Cluster expansion of a lattice gas on the half-garnet lattice: how to share the energy among clusters

The infinite half-garnet lattice has sites (3,0,−2), (2,1,0), (−2,3,0), (0,2,1), (1,0,2), (0,−2,3), repeated with periods (4,4,4), (4,−4,4) and (−4,4,4), with metric R² = x² + y² + z². Each site has an occupation n = 0 or 1, and H = Σ V nᵢnⱼ + Σ W nᵢnⱼnₖ − Σ μ nᵢ, counting each pair once, with couplings labelled by symmetry class. W₁ acts on every image of the equilateral triangle (2,1,0), (0,2,1), (1,0,2) (2/3 per site). W₂ acts on every image of the triangle (2,1,0), (−2,3,0), (0,2,1) (2 per site).

class | R² | example | pairs per site
1 | 6 | (2,1,0) to (0,2,1) | 2

Bound the ground-state energy per site, E₀, for (V₁, W₁, W₂, μ) = (3, 1, 1, 12), (8, −1, −4, 8) and (6, −3, −1, 10).

With spatial averages θ = ⟨n⟩, P = ⟨nᵢnⱼ⟩ and T = ⟨nᵢnⱼnₖ⟩, the energy per site is E = 2V₁P₁ + (2/3)W₁T₁ + 2W₂T₂ − μθ. If a cluster's energy ε averages to E over its symmetry images, then E₀ ≥ min ε. Equal shares divide each coefficient by the number of such terms in the cluster. Optimized shares, from a linear program, move weight between terms that are congruent under the lattice's symmetries. Consistent marginals also allow differences of congruent products that are not in H, which average to zero too. Every bound is checked exactly on all states. The clusters need not be nested, and a site's letter also stands for its value.

sites | cluster | terms in θ, P₁, T₁, T₂ | states up to symmetry
5 | a (3,0,−2), b (4,2,−1), c (2,1,0), d (0,2,1), e (1,0,2) | 5, 6, 2, 2 | 14
6 | a (3,0,−2), b (2,1,0), c (−2,3,0), d (0,2,1), e (1,0,2), f (0,−2,3) | 6, 6, 1, 3 | 24
7 | a (3,0,−2), b (4,2,−1), c (2,1,0), d (−2,3,0), e (0,2,1), f (1,0,2), g (−1,4,2) | 7, 9, 3, 4 | 72
9 | a (3,0,−2), b (4,2,−1), c (2,1,0), d (−2,3,0), e (0,2,1), f (1,0,2), g (−1,4,2), k (0,−2,3), l (2,−1,4) | 9, 12, 4, 6 | 104
11 | a (3,0,−2), b (4,2,−1), c (2,1,0), d (−2,3,0), e (6,3,0), f (0,2,1), g (−1,−4,2), k (1,0,2), l (−1,4,2), m (0,−2,3), o (2,−1,4) | 11, 14, 4, 8 | 1056

The 5-site cluster can be checked by hand. The table below lists its states up to symmetry, with their sums of the terms in θ, P₁, T₁, T₂, and their energies.
For (3, 1, 1, 12), equal shares for (θ, P₁, T₁, T₂) are (−12/5, 1, 1/3, 1), which gives ε₁ ≥ −38/5. Adding (4/5)(ab + de) − (2/5)(ac + bc + cd + ce), which averages to 0, gives ε₁′ ≥ −6.
For (8, −1, −4, 8), equal shares are (−8/5, 8/3, −1/3, −4), which gives ε₂ ≥ −52/15. Adding (4/15)(a + b + d + e) − (16/15)c − (4/3)(ab + de) + (2/3)(ac + bc + cd + ce), which averages to 0, gives ε₂′ ≥ −8/3.
For (6, −3, −1, 10), equal shares are (−2, 2, −1, −1), which gives ε₃ ≥ −4. Adding (1/3)(a + b + d + e) − (4/3)c − (1/3)(ab + de) + (1/6)(ac + bc + cd + ce), which averages to 0, gives ε₃′ ≥ −10/3.

abcde | sums of its terms | 15ε₁ | 15ε₁′ | 15ε₂ | 3ε₂′ | ε₃ | 6ε₃′
00000 | 0, 0, 0, 0 | 0 | 0 | 0 | 0 | 0 | 0
00001 | 1, 0, 0, 0 | −36 | −36 | −24 | −4 | −2 | −10
00011 | 2, 1, 0, 0 | −57 | −45 | −8 | −4 | −2 | −10
00100 | 1, 0, 0, 0 | −36 | −36 | −24 | −8 | −2 | −20
00101 | 2, 1, 0, 0 | −57 | −63 | −8 | −2 | −2 | −17
00111 | 3, 3, 1, 0 | −58 | −58 | 43 | 7 | −1 | −10
01001 | 2, 0, 0, 0 | −72 | −72 | −48 | −8 | −4 | −20
01010 | 2, 0, 0, 0 | −72 | −72 | −48 | −8 | −4 | −20
01011 | 3, 1, 0, 0 | −93 | −81 | −32 | −8 | −4 | −20
01101 | 3, 2, 0, 0 | −78 | −90 | 8 | 4 | −2 | −14
01110 | 3, 2, 0, 1 | −63 | −75 | −52 | −8 | −3 | −20
01111 | 4, 4, 1, 1 | −64 | −70 | −1 | 1 | −2 | −13
11011 | 4, 2, 0, 0 | −114 | −90 | −16 | −8 | −4 | −20
11111 | 5, 6, 2, 2 | −50 | −50 | −10 | −2 | −2 | −12

For (3, 1, 1, 12), take vacancies only at (0,−2,−5), (3,0,−2), (−3,4,−2), (−6,1,0), (6,3,0), (0,2,1), (2,−1,4), (−2,5,4), with periods (0,8,0), (8,0,8), (8,0,−8) (24-site cell, space group P4₃22). Its moments (θ, P₁, T₁, T₂) are (2/3, 1/3, 0, 1/12), so E₀ ≤ −35/6. The table gives a lowest state of each cluster under equal shares, and its lower bounds. Gaps, in brackets, are relative to the ordering energy (a uniformly random configuration’s energy minus this one’s), −25/6 + 35/6 = 5/3. Consistent marginals gain nothing over optimized shares on these clusters.

sites | lowest state | equal | optimized
5 | 11011 | −38/5 (106%) | −6 (10%)
6 | 101011 | −7 (70%) | −6 (10%)
7 | 1101011 | −152/21 (84%) | −6 (10%)
9 | 110101111 | −20/3 (50%) | −6 (10%)
11 | 10111010111 | −540/77 (71%) | −6 (10%)

So −6 ≤ E₀ ≤ −35/6. On 5 sites equal shares pick 11011, which, averaged over the cluster's symmetries, gives ⟨ac⟩ = 0 but ⟨ab⟩ = 1, although these are congruent.

For (8, −1, −4, 8), take particles only where z ≡ 1 mod 2 (6-site cell, space group I4₁22). Its moments are (1/3, 0, 0, 0), so E₀ ≤ −8/3. Gaps, in brackets, are relative to the ordering energy, −13/12 + 8/3 = 19/12. Consistent marginals gain nothing over optimized shares on these clusters.

sites | lowest state | equal | optimized
5 | 01110 | −52/15 (51%) | −8/3
6 | 011001 | −4 (84%) | −8/3
7 | 0100011 | −24/7 (48%) | −8/3
9 | 010011110 | −28/9 (28%) | −8/3
11 | 10101011101 | −282/77 (63%) | −8/3

So E₀ = −8/3.

For (6, −3, −1, 10), take the structure found for (8, −1, −4, 8). Its moments are (1/3, 0, 0, 0), so E₀ ≤ −10/3. Gaps, in brackets, are relative to the ordering energy, −5/2 + 10/3 = 5/6. Consistent marginals gain nothing over optimized shares on these clusters.

sites | lowest state | equal | optimized
5 | 01001 | −4 (80%) | −10/3
6 | 011001 | −5 (200%) | −10/3
7 | 1101011 | −94/21 (137%) | −10/3
9 | 011100111 | −11/3 (40%) | −10/3
11 | 10011011101 | −358/77 (158%) | −10/3

So E₀ = −10/3. On 5 sites equal shares pick 01001, which gives ⟨c⟩ = 0 but ⟨a⟩ = 1/2.

The linear programs for the two largest clusters took 0.05 s on 9 sites and 0.7 s on 11 sites.